Band bottom of a rectangular array of antidots with plane group p2mm

A particle in the infinite continuum has H = −∇²/(4π²) + V. The cell is spanned by perpendicular vectors of lengths 1 and 1.5. With centres in fractional coordinates, V = 0.6 in a disc of radius 0.3 centred at (0, 1/2); and V = 0 elsewhere. Bound its least energy E₀.

Bounds are rounded outwards (lower ones down, upper ones up), and each term in a sum's upper bound is rounded up. Percentage widths come from the printed numbers.

The discs fill f = π×0.3²/1.5 ≈ 0.1884956 of the cell. So ⟨V⟩ ≈ 0.113097, its variance is σ² ≈ 0.05507, and 0 ≤ E₀ ≤ 0.1131. Wave vectors are listed in the reciprocal basis, so exp(2πi G·r) is periodic for integers G = (h, j), and |G|² = h² + (4/9)j². The ground state is periodic, and every wave but the constant has kinetic energy t = |G|² ≥ 4/9. Temple's bound is ⟨V⟩ − σ²/(4/9 − ⟨V⟩) ≥ −0.054, no better than min V. Capping all those t at 4/9 lowers H to 4/9 + V minus 4/9 times the projector on the constant. So E is a lower bound if 4/9 + V − E is positive, with harmonic mean at least 4/9. At E = 0.0505 that mean is 1/(0.1884956/(4/9 + 0.5495) + 0.8115044/(4/9 − 0.0505)) ≈ 0.44453.

The Fourier coefficients are V(G) = V f F S, where F = 2J₁(x)/x at x = 2π|G| × radius, and S is the mean of exp(−2πi G·r) over the centres. Let w sum |V(G)|² over a set of equivalent G, so that by Parseval the w total σ². Off the constant, H ≥ t, so by the Schur complement any E below 4/9 with Σ w/(t − E) ≤ ⟨V⟩ − E is a lower bound. Try E = 0.0465, with F and w calculated from unrounded values:

G | count | t | x | F | S | w | w/(t − 0.0465) ≤
(0, 1) | 2 | 4/9 | 1.26 | 0.815 | −1 | 0.01700 | 0.04272
(1, 0) | 2 | 1 | 1.88 | 0.617 | 1 | 0.009738 | 0.01022
(1, 1) | 4 | 13/9 | 2.27 | 0.482 | −1 | 0.01188 | 0.00850
(0, 2) | 2 | 16/9 | 2.51 | 0.393 | 1 | 0.003950 | 0.00229
(1, 2) | 4 | 25/9 | 3.14 | 0.181 | 1 | 0.00168 | 0.00062
(2, 0) | 2 | 4 | 3.77 | 0.013 | 1 | 4.53×10⁻⁶ | 0.00001
(0, 3) | 2 | 4 | 3.77 | 0.013 | −1 | 4.53×10⁻⁶ | 0.00001
(2, 1) | 4 | 40/9 | 3.97 | −0.028 | −1 | 4.07×10⁻⁵ | 0.00001

The remaining 0.01077, or 20% of σ², has t ≥ 5 and adds at most 0.00218. The total, 0.06656, is under ⟨V⟩ − E ≥ 0.06659, so E₀ ≥ 0.0465, which is worse than 0.0505.

Now keep all waves below t = Λ, and write [g] for a function's matrix in them. Schur's bound subtracts ([V²] − [V]²)/(Λ − E) from [V]. Capping the kinetic energy at Λ replaces [V] by [1/(Λ + V − E)]⁻¹ − Λ + E, since a positive g is at least [1/g]⁻¹. Either way, E is a lower bound if t plus that matrix has no eigenvalue below E.

waves | Λ | Ritz (upper) | Schur | capped | width/(⟨V⟩ − E₀) | time
1 | 4/9 | 0.114 | −0.009 | 0.050 | 153% | 3 ms
9 | 16/9 | 0.0726 | 0.0678 | 0.0685 | 9.8% | 4 ms
27 | 52/9 | 0.07166 | 0.07060 | 0.07066 | 2.4% | 6 ms
65 | 136/9 | 0.07136 | 0.07111 | 0.07112 | 0.57% | 11 ms
199 | 388/9 | 0.071282 | 0.071237 | 0.071237 | 0.11% | 60 ms
599 | 128 | 0.0712707 | 0.0712618 | 0.0712618 | 0.021% | 0.7 s

So 0.0712618 ≤ E₀ ≤ 0.0712707. From 65 waves on, the width falls about as Λ^−1.5. The Ritz state has kinetic energy 0.028, and 7.2% of its weight in the discs, which fill 19%.

Second-order perturbation theory has Σw/t ≈ 0.03825 + 0.00974 + 0.00822 + 0.00222 + 0.00060 + 1×10⁻⁶ + 1×10⁻⁶ + 0.00001, plus at most 0.00216. Its energy, in [0.0518, 0.0541], is provably too low.

At other strengths:

V scaled by | ⟨V⟩ | capped, one wave | E₀ from 199 waves
−1 | −0.1131 | −0.3151 | [−0.19281, −0.19267]
0.25 | 0.0283 | 0.0219 | [0.02486, 0.02487]
1 | 0.1131 | 0.0505 | [0.071237, 0.071282]
4 | 0.4524 | 0.0725 | [0.12903, 0.12930]